The order of the levels of a one-electron model of Re

In the continuum in three dimensions, H = −½∇² + V(r) in atomic units, with V(r) = −(1 + 74/(1 + 4.2(e^(1.4r) − 1)))/r. The parameters are round model values. A level's label starts with its number of radial nodes plus ℓ + 1. In what order do the bound levels come, as 75 spin-½ particles fill them, and how short a proof does each step have?

Bounds are rounded outwards (lower ones down, upper ones up), and each staircase's heights away from the curve that it bounds, sometimes with an extra margin. Gaps between levels come from the printed numbers.

At a fixed energy ε, w = √r times the radial function obeys w″ = Qw in the variable ln r, with Q = (ℓ + ½)² + 2r²(V − ε). By Sturm's theorem its zeros count the sector's levels below ε, and raising Q can only remove zeros. So a staircase above Q can prove that one level is below ε, and a staircase below Q that the next is above. The table lists consecutive levels from a validated integration, leaving out the deepest, with the running number of states. It then gives the gap to the next level, between the middles of their intervals and relative to the lower one's binding energy, a separating ε, and the fewest steps found for the two staircases, with at most 60 each and round radii.

level | E between | states | gap | ε | steps
4s | −18.78 and −18.77 | 30 | 17% | – | none found
4p | −15.63 and −15.62 | 36 | 38% | −12 | 34 + 26
4d | −9.740 and −9.739 | 46 | 72% | −6 | 16 + 19
5s | −2.742 and −2.741 | 48 | 21% | – | none found
4f | −2.154 and −2.153 | 62 | 18% | – | none found
5p | −1.770 and −1.769 | 68 | 83% | −0.7 | 20 + 23
5d | −0.3093 and −0.3092 | 78 | 24% | – | none found
6s | −0.2344 and −0.2343 | 80 | 47% | – | none found
6p | −0.1243 and −0.1242 | 86 | 38% | – | none found
7s | −0.07718 and −0.07717 | 88 | – | – | –
In this model the 75 particles leave three places free in 5d.

Two of these pairs of staircases are written out below. On a step of height ±k², let a be k times its length in ln r. Then y = w′/w becomes k(y + k tanh a)/(k + y tanh a) for +k², and k(y − k tan a)/(k + y tan a) for −k². A finite first step starts w at y = k, and the last step adds a zero if it's entered with y < −k. A wall is an infinitely high step, which starts w at zero or ends the count. Each row gives the radius where a step ends, its height (proved in interval arithmetic), a, the new y and the zeros so far. The proof itself uses unrounded a and y.

For 4d < −6, Q = 6.25 − 2r + 12r² − 740r/(21e^(1.4r) − 16), and a staircase above Q must give at least two zeros:
r | height | a | y | zeros
0.035 | 6.26 | – | 2.502 | 0
0.054 | 1.92 | 0.6009 | 1.648 | 0
0.07 | 0.17 | 0.1070 | 1.186 | 0
0.087 | −1.06 | 0.2238 | 0.7541 | 0
0.105 | −2.17 | 0.2770 | 0.2926 | 0
0.125 | −3.16 | 0.3099 | −0.2628 | 0
0.15 | −4.07 | 0.3678 | −1.095 | 0
0.235 | −4.98 | 1.002 | −19.72 | 0
0.42 | −6.72 | 1.505 | 0.5153 | 1
0.5 | −5.82 | 0.4206 | −0.5147 | 1
0.58 | −4.58 | 0.3176 | −1.323 | 1
0.67 | −2.87 | 0.2444 | −2.167 | 1
0.78 | −0.39 | 0.09493 | −3.326 | 1
0.97 | 4.67 | 0.4711 | −7.331 | 1
1.55 | 25.15 | 2.351 | 5.526 | 2
∞ | wall | – | – | 2

For 5s > −6, Q = 0.25 − 2r + 12r² − 740r/(21e^(1.4r) − 16), and a staircase below Q must give at most four zeros:
r | height | a | y | zeros
0.00098 | 0.1 | – | 0.3162 | 0
0.0023 | −0.1 | 0.2698 | 0.1792 | 0
0.0036 | −0.3 | 0.2454 | 0.03887 | 0
0.0058 | −0.6 | 0.3694 | −0.2561 | 0
0.008 | −0.9 | 0.3051 | −0.6064 | 0
0.0115 | −1.4 | 0.4294 | −1.500 | 0
0.0155 | −1.9 | 0.4114 | −4.002 | 0
0.038 | −4.4 | 1.881 | 0.3655 | 1
0.051 | −5.6 | 0.6963 | −1.428 | 1
0.067 | −6.9 | 0.7168 | −7.065 | 1
0.125 | −10.1 | 1.982 | 0.03693 | 2
0.16 | −11.3 | 0.8298 | −3.594 | 2
0.59 | −13.3 | 4.759 | 3.370 | 4
0.71 | −10.5 | 0.5999 | 0.6742 | 4
0.81 | −8.1 | 0.3750 | −0.4081 | 4
0.94 | −5.7 | 0.3554 | −1.382 | 4
1.1 | −2.2 | 0.2331 | −2.227 | 4
1.35 | 2.6 | 0.3302 | −3.059 | 4
∞ | 11.2 | – | k ≈ 3.347 | 4

For 5p < −0.7, Q = 2.25 − 2r + 1.4r² − 740r/(21e^(1.4r) − 16), and a staircase above Q must give at least four zeros:
r | height | a | y | zeros
0.0105 | 2.3 | – | 1.517 | 0
0.0175 | 0.8 | 0.4569 | 1.101 | 0
0.024 | −0.1 | 0.09988 | 0.7927 | 0
0.0295 | −0.9 | 0.1957 | 0.5186 | 0
0.038 | −1.5 | 0.3101 | 0.1111 | 0
0.046 | −2.3 | 0.2897 | −0.3338 | 0
0.057 | −3.1 | 0.3775 | −1.116 | 0
0.11 | −4.1 | 1.331 | 7.489 | 1
0.14 | −7.5 | 0.6604 | 1.716 | 1
0.175 | −8.8 | 0.6620 | −0.4104 | 1
0.31 | −10 | 1.808 | 8.241 | 2
0.56 | −12.2 | 2.066 | −4.362 | 2
0.98 | −9.2 | 1.697 | 1.583 | 3
1.15 | −7.7 | 0.4439 | 0.2070 | 3
1.35 | −6 | 0.3928 | −0.7804 | 3
1.55 | −4.3 | 0.2865 | −1.565 | 3
1.85 | −1.8 | 0.2374 | −2.632 | 3
2.4 | 2.5 | 0.4115 | −5.740 | 3
4.2 | 18.2 | 2.387 | 4.785 | 4
∞ | wall | – | – | 4

For 5d > −0.7, Q = 6.25 − 2r + 1.4r² − 740r/(21e^(1.4r) − 16), and a staircase below Q must give at most two zeros:
r | height | a | y | zeros
0.033 | 2.11 | – | 1.453 | 0
0.045 | 0.93 | 0.2991 | 1.205 | 0
0.055 | 0.05 | 0.04487 | 0.9788 | 0
0.064 | −0.67 | 0.1240 | 0.7630 | 0
0.074 | −1.4 | 0.1718 | 0.5016 | 0
0.084 | −2.07 | 0.1824 | 0.2220 | 0
0.095 | −2.73 | 0.2033 | −0.1155 | 0
0.105 | −3.28 | 0.1813 | −0.4527 | 0
0.12 | −4.02 | 0.2677 | −1.069 | 0
0.14 | −4.86 | 0.3398 | −2.231 | 0
0.17 | −5.87 | 0.4704 | −6.511 | 0
0.3 | −8.14 | 1.620 | 1.085 | 1
0.73 | −8.6 | 2.608 | 3.606 | 2
0.87 | −7.22 | 0.4714 | 1.328 | 2
0.99 | −6.14 | 0.3202 | 0.4299 | 2
1.1 | −5.14 | 0.2389 | −0.1168 | 2
1.2 | −4.19 | 0.1781 | −0.4904 | 2
1.35 | −3.32 | 0.2146 | −0.9428 | 2
1.5 | −2.03 | 0.1501 | −1.287 | 2
1.7 | −0.74 | 0.1077 | −1.646 | 2
2.05 | 0.93 | 0.1805 | −2.121 | 2
2.7 | 3.75 | 0.5333 | −2.526 | 2
∞ | 8.84 | – | k ≈ 2.973 | 2